A Delsarte–Yudin test of the axes through an extended cyclic code of length 64 and dimension 13 over GF(2) as a ground state of 1/r⁴ on ℝP⁶³

N = 4096 undirected axes in ℝ⁶⁴ act as classical particles. Two at an angle θ have the distance r = sin θ. The energy E sums 1/r⁴ over all 8386560 pairs, and E₀ is its minimum. The candidate is the axes through the sequences of length 63 over GF(2) that obey the linear recurrence with characteristic polynomial z¹³ + z¹¹ + z⁹ + z⁸ + z⁶ + z⁵ + z³ + 1, each followed by its sum, with each symbol replaced by ±1 and the whole vector normalized.

Bounds are rounded outwards (lower ones down, upper ones up). Unlike other decimals, differences from a bound (also as percentages) use its printed value.

Words that differ in w places have the inner product 1 − (1/32)w. The code is linear, and listing it gives each word's partners as 336 at w = 24, 2688 at w = 28, 2142 at w = 32, 2688 at w = 36, 336 at w = 40, 1 at w = 64. Opposite points share an axis, so the counts at ± each inner product are added and halved.

With t = cos²θ, a pair has f(t) = 1/(1 − t)². The zonal polynomials of ℝP⁶³ are P₁ = (64t − 1)/63, P₂ = (1496t² − 132t + 1)/1365, P₃ = (22848t³ − 4760t² + 204t − 1)/18291, P₄ = (269952t⁴ − 99456t³ + 10080t² − 280t + 1)/180297, … Decimals are calculated from unrounded values, and then rounded.
t | partners n | f | P₁ | P₂ | P₃ | P₄
0 | 1071 | 1 | −1/63 | 1/1365 | −1/18291 | 1/180297
1/64 | 2688 | 4096/3969 | 0 | −17/33280 | 217/3567616 | −7.0848×10⁻⁶
1/16 | 336 | 256/225 | 1/21 | −3/2912 | −27/390208 | 463/30770688
So E/N = ½ Σ n f = 19974011/9450. The candidate's structure factors S_k = 1 + Σ n P_k are S₁ = 0, S₂ = 17/260, S₃ = 30149/27872, S₄ = 0.99195, so it's a 1-design. Any configuration's S_k are sums of squares, and for h = Σ c_k P_k,
2E/N = 4096c₀ − h(1) + Σ n (f − h) + Σ_(k≥1) c_k S_k.
A bound needs h ≤ f and c₁, c₂, … ≥ 0.

Interpolating f at its own 0, 1/64, 1/64, 1/16, 1/16 gives Newton coefficients 1, 8128/3969, 782336/250047, 4.5115239, 6.0647555, and h = 1.0336189 + 2.2734179 P₁ + 3.7059238 P₂ + 4.9452759 P₃ + 4.0505616 P₄. It proves E₀/N ≥ 2108.847, and misses the candidate by (c₂S₂ + c₃S₃ + c₄S₄)/2 ≈ 4.80.

In an ideal 2-design, the 4095 partners would have Σt = 63, Σt² = 21/11. Radau quadrature puts them at 0 and the root of 33t − 1, with weights 2016, 2079. The divided differences of f at 0, 1/33, 1/33 are
order 0: 1, 1089/1024, 1089/1024
order 1: 2145/1024, 35937/16384
order 2: 53361/16384
Newton's products expand as
t = 1/64 + (63/64) P₁
t(t − 1/33) = 1/4224 + (1365/23936) P₁ + (1365/1496) P₂
So h = 1.0335011 + 2.2477278 P₁ + 2.9717008 P₂. The slack f − h = (1089/16384)t(t − 1/33)²(65 − 49t)/(1 − t)² is nonnegative on [0, 1). Hence E₀/N ≥ (4096c₀ − h(1))/2 ≈ (4096 × 1.0335011 − 6403/1024)/2, and
2113.483 ≤ E₀/N ≤ 2113.652.

These bounds differ by 0.169, which is 6.3% of the 2.69 saved over random positions. Of the slack, 11.9% comes from t = 1/64, 30.3% from t = 1/16 and 57.8% from S₂.

Lower degrees give 2111.9 (degree 1, contacts at 0.015).